Casimir bounds for spins 1/2 on an 8-site fragment of the face-centred cubic lattice

All 8 sites have spin s = 1/2. H = Σ J Sᵢ·Sⱼ over 12 bonds:
J = 3 on 1–4, 1–5, 2–3, 3–5, 4–7, 5–7, 6–8, 7–8
J = −1 on 1–2, 2–5, 4–6, 6–7
Bound E₀, the lowest of its 256 energies, by splitting H into solvable pieces.

Bounds are rounded outwards (lower ones down, upper ones up). Gaps, the slack and its shares come from the printed numbers.

If H is a sum of pieces, E₀ is at least the sum of their lowest eigenvalues. S(A) sums the spins on the sites A, so S(A)² = Σ s(s+1) + 2Σ Sᵢ·Sⱼ. Two such spins of sizes a and b, coupled to c (written a ⊗ b → c), have S(A)·S(B) = [c(c+1) − a(a+1) − b(b+1)]/2. Images are under (1 4)(2 6)(3 8)(5 7).

Minimizing each bond, E₀ ≥ −4×(1/2)×(1/2) − 8×3×(1/2)×(1/2 + 1) = −19. That would need S₅·S(1,3,7) = −3×0.75 = −2.25, below its minimum −1.25.

A star is a site with some of its neighbours. A linear program shares the couplings among stars:
  1.5 S₁·S(4,5) ≥ −1.5×(1/2)×(1 + 1) = −1.5; likewise S₄·S(1,7)
  3 S₃·S(2,5) ≥ −3×(1/2)×(1 + 1) = −3; likewise S₈·S(6,7)
  1.5 S₅·S(1,7) ≥ −1.5×(1/2)×(1 + 1) = −1.5; likewise S₇·S(4,5)
  −S₁·S₂ ≥ −(1/2)×(1/2) = −0.25; likewise S₄·S₆
  −S₂·S₅ ≥ −(1/2)×(1/2) = −0.25; likewise S₆·S₇
Pairs in several pieces get their full J: 2×1.5 = 3 on 1–4, 1–5, 5–7 (and pairs equivalent by symmetry). So E₀ ≥ −2×1.5 − 2×3 − 2×1.5 − 2×0.25 − 2×0.25 = −13. Triangles such as S(1,2,5)² gain nothing. Bicliques such as S(1,3)·S(2,5) gain nothing.

S(A)², S(B)² and S(A)·S(B) commute, so mixed pieces are solvable too, bonded or not:
  2 S(1,4)·S(5,7) + 0.5 S(1,4)² + 1.5 S(5,7)² is least at 1 ⊗ 1 → 0: 2×(−2) + 0.5×2 + 1.5×2 = 0
  −S₂·S(1,4,5) + 0.5 S(1,4,5)² is least at 1/2 ⊗ 1/2 → 1: −0.25 + 0.5×0.75 = 0.125 [2 images]
  1.5 S(2,3,5)² ≥ 1.5×(1/2)×(3/2) = 1.125; likewise S(6,7,8)²
  −3 S₅·S(2,4) + 0.5 S(2,4)² is least at 1/2 ⊗ 1 → 3/2: −3×0.5 + 0.5×2 = −0.5 [2 images]
Pairs in several pieces get their full J: 3×1 = 3 on 1–4; 2 + 1 = 3 on 1–5; 1 − 1 = 0 on 1–6; 2 + 1 − 3 = 0 on 1–7; 3 − 1 − 3 = −1 on 2–5 (and pairs equivalent by symmetry). Subtract the squares' s(s+1) terms, 18×0.75 = 13.5. So E₀ ≥ 2×0.125 + 2×1.125 − 2×0.5 − 13.5 = −12.

Any state's mean energy bounds E₀ from above. A collinear state with 2, 4, 5, 8 down frustrates 1–2, 4–6 and gives −8×0.75 − 2×0.25 + 2×0.25 = −6. In a coupled state Sᵢ acts as gᵢS(A) (projection theorem), with g = 1 at first. Joining A to B adds the energy K times the product S(A)·S(B), where K = Σ J gᵢgⱼ over the bonds between them:
  Align S(1,7) to 1: g = 1/2.
  Align S(4,5) to 1: g = 1/2.
  S₆ with S₈, 1/2 ⊗ 1/2 → 0: product (0 − 0.75 − 0.75)/2 = −0.75, K = 3, energy −2.25.
  S₂ with S₃, 1/2 ⊗ 1/2 → 0: product (0 − 0.75 − 0.75)/2 = −0.75, K = 3, energy −2.25.
  S(1,7) with S(4,5), 1 ⊗ 1 → 0: product (0 − 2 − 2)/2 = −2, K = 4×3×(1/2)×(1/2) = 3, energy −6.
So E₀ ≤ −2×2.25 − 6 = −10.5, with S = 0.

method | certified E₀ | relative gap to −11.1933
12 bonds | ≥ −19.000 | 70%
+ 40 stars | ≥ −13.000 | 16%
+ 4 triangles | ≥ −13.000 | 16%
+ 3 bicliques | ≥ −13.000 | 16%
7 pieces as above | ≥ −12.000 | 7.2%
SDP, ⟨O†O⟩ ≥ 0 for O linear in the spins (16 moments, <0.1 s) | ≥ −18.001 | 61%
SDP, O quadratic (130 moments, <0.1 s) | ≥ −11.1960 | 0.024%
collinear | ≤ −6.000 | 46%
coupled | ≤ −10.500 | 6.2%
diagonalization (blocks ≤ 28, <0.1 s) | −11.1934 to −11.1933 | 0

Uncertified ⟨Sᵢ·Sⱼ⟩, averaged over images, in the ground state (coupled state in brackets): −0.105 (0.000) on 1–2, −0.554 (−0.500) on 1–4, −0.420 (−0.500) on 1–5, −0.689 (−0.750) on 2–3, 0.168 (0.000) on 2–5, −0.228 (0.000) on 3–5, −0.460 (−0.500) on 5–7. The last split's slack, −11.1933 + 12 = 0.8067, divides among its pieces by how far their means in that state (from unrounded correlations) exceed their minima:
piece | mean | minimum | share with images
2 S(1,4)·S(5,7) + 0.5 S(1,4)² + 1.5 S(5,7)² | 0.31 | 0 | 38%
−3 S₅·S(2,4) + 0.5 S(2,4)² | −0.369 | −0.5 | 32%
−S₂·S(1,4,5) + 0.5 S(1,4,5)² | 0.24 | 0.125 | 29%
1.5 S(2,3,5)² | 1.1277 | 1.125 | 1%

Diagonalization finds S = 0 for the ground state. It puts other total spins, led by 1, above −9.565, so at least 1.6283 higher.